Bounds on the spin states of a square-planar d⁶ complex

The cluster has seven orbitals and 10 electrons, with model parameters in eV:
- ion A: orbitals xz, yz, xy, z² and x²−y² at ε = −25.2, with x²−y² raised by 1.5; U = 6, J = 0.8
- ligand L: orbitals z² and x²−y² at ε = 0; no interaction
Each atom has Σ εᵢnᵢ + U Σ nᵢ↑nᵢ↓, plus Kanamori's (U − 5J/2)nᵢnⱼ − 2J Sᵢ·Sⱼ + J(c†ᵢ↑c†ᵢ↓cⱼ↓cⱼ↑ + h.c.) for each pair of its orbitals. The hopping −t Σσ (c†ᵢσ cⱼσ + h.c.) has t = 0.6 for A(z²)–L(z²); t = 1.02 for A(x²−y²)–L(x²−y²). Ligand orbitals are named after the d orbitals whose symmetry they share.

E(S) is this finite model's lowest energy with total spin S, measured from −90.1 eV, the rounded minimum without hopping. Which spin is lowest, and how much of the Hilbert space does a proof need?

Bounds are rounded outwards (lower ones down, upper ones up, after a tiny safety margin that can shift even round values). Unless stated otherwise, differences and percentages come from the printed numbers, and those marked ≤ are rounded up.

Write n(s) for an atom with n electrons and spin s. The atomic multiplets used below are
- A: 6(2) at −90.1; 6(1) at −87.911; 6(0) at −86.311 and −83.629; 7(3/2) at −88.1 and −86.6; 7(1/2) at −86.785 and −85.7; 8(1) at −82.5 and −81; 8(0) at −82.038, −80.9 and −79.4
- L: 0 for any filling

Sort the states of spin S into classes by the multiplet on each atom. If a state's parts have lengths xₖ, then ⟨H⟩ ≥ Σ fₖxₖ² − 2Σ τₖₗxₖxₗ, where fₖ is class k's atomic energy and τₖₗ, for l < k, is the norm of the hopping between two classes. So this comparison matrix's lowest eigenvalue bounds E(S) from below. H also conserves the parity of the electron count in each of {A(z²), L(z²)}, {A(x²−y²), L(x²−y²)}, A(xz), A(yz) and A(xy), so each parity sector can have its own matrix, and E(S) is at least the least of their bounds. Numerically a lowest state lies in (even, even, even, even, even) for S = 0, (odd, even, even, even, odd) for S = 1 and (odd, odd, odd, even, odd) for S = 2. There the matrix has 18 classes for S = 0, 13 classes for S = 1 and four classes for S = 2, of which the table lists the main ones.

class | A L | f | τ to earlier rows, S = 0 | τ to earlier rows, S = 1 | τ to earlier rows, S = 2 | x² at the bound, S = 2 | true weight
1 | 6(2) 4(0) | 0 | no such state | no such state | – | 0.874 | 0.874
2 | 7(3/2) 3(1/2) | 2 | no such state | – | 0.600 to 1 | 0.062 | 0.062
3 | 6(1) 4(0) | 2.189 | no such state | 1.14 to 2 | no such state | – | –
4 | 7(1/2) 3(1/2) | 3.315 | – | 0.592 to 3 | no such state | – | –
5 | 7(3/2) 3(1/2) | 3.5 | no such state | no such state | 1.02 to 1 | 0.062 | 0.062
6 | 6(0) 4(0) | 3.789 | 0.725 to 4 | no such state | no such state | – | –
7 | 7(1/2) 3(1/2) | 4.4 | 1.39 to 6 | 0.803 to 3 | no such state | – | –
8 | 6(0) 4(0) | 6.471 | 0.439 to 4 | no such state | no such state | – | –
9 | 8(1) 2(0) | 7.6 | no such state | 0.490 to 2, 0.695 to 4, 0.346 to 7 | no such state | – | –
10 | 8(1) 2(1) | 7.6 | 1.20 to 4, 0.636 to 7 | 0.346 to 2, 0.983 to 4, 0.490 to 7 | no such state | – | –
11 | 8(0) 2(0) | 8.062 | 0.840 to 4 | no such state | no such state | – | –
12 | 8(1) 2(0) | 9.1 | no such state | 1.18 to 2, 0.0928 to 4, 0.833 to 7 | no such state | – | –
13 | 8(0) 2(0) | 9.2 | 0.695 to 4, 0.367 to 7 | no such state | no such state | – | –
14 | 8(0) 2(0) | 10.7 | 0.114 to 4, 1.44 to 7 | no such state | no such state | – | –
the rest | … | … | … | … | … | 0.002 | 0.002

With their entries unrounded, the whole matrices' lowest eigenvalues are at least 1.9413, 0.5881 and −0.4312. Next, keep all states below a cut in f. Alone they give an upper bound. Keeping their coupling to the rest, whose own block is replaced by floors from its comparison matrix, gives a lower bound. For S = 2 the cuts keep 4, 17, 25, 35 and 35 of 35 states. The last row is a verified diagonalization, and the others took 0.6 s in all.

method | E(0) | E(1) | E(2)
classes by charge alone | ≥ 1.439 | ≥ 0.281 | ≥ −0.582
classes by multiplet | ≥ 1.692 | ≥ 0.252 | ≥ −0.446
classes by multiplet and parity | ≥ 1.941 | ≥ 0.588 | ≥ −0.432
cut at 1 eV | ≥ 1.941 | ≥ 0.588 | [−0.432, 0.001]
cut at 3 eV | ≥ 1.941 | [0.588, 0.955] | [−0.432, −0.166]
cut at 6 eV | [1.941, 2.326] | [0.588, 0.797] | [−0.432, −0.414]
cut at 10 eV | [1.959, 2.028] | [0.617, 0.620] | [−0.432, −0.431]
cut at 16 eV | [1.966, 1.982] | [0.617, 0.620] | [−0.432, −0.431]
all states | [1.9672, 1.9673] | [0.6170, 0.6171] | [−0.4312, −0.4311]

For S = 2 the multiplet bound in the sector shown is tight to 10⁻⁶ eV before rounding. Finer classes needn't help: for S = 1, splitting the charge classes by multiplet lowers the bound. The ground state is a quintet, and the triplet is 1048.1 to 1048.3 meV higher. Given its upper bound, the rows down to classes by charge alone already exclude the other spins shown.

With every hopping scaled, the bound by multiplet and parity and a numerical eigenvector give these brackets.

factor | E(0) | E(1) | E(2) | width/|E(2)|
0.25 | [3.20397, 3.20444] | [1.77178, 1.77228] | [−0.02961, −0.02960] | ≤0.04%
0.5 | [2.8879, 2.8924] | [1.4231, 1.4272] | [−0.11592, −0.11591] | ≤0.01%
1.5 | [0.805, 0.872] | [−0.386, −0.304] | [−0.88443, −0.88442] | ≤0.01%
2 | [−0.444, −0.320] | [−1.462, −1.303] | [−1.42734, −1.42733] | ≤0.01%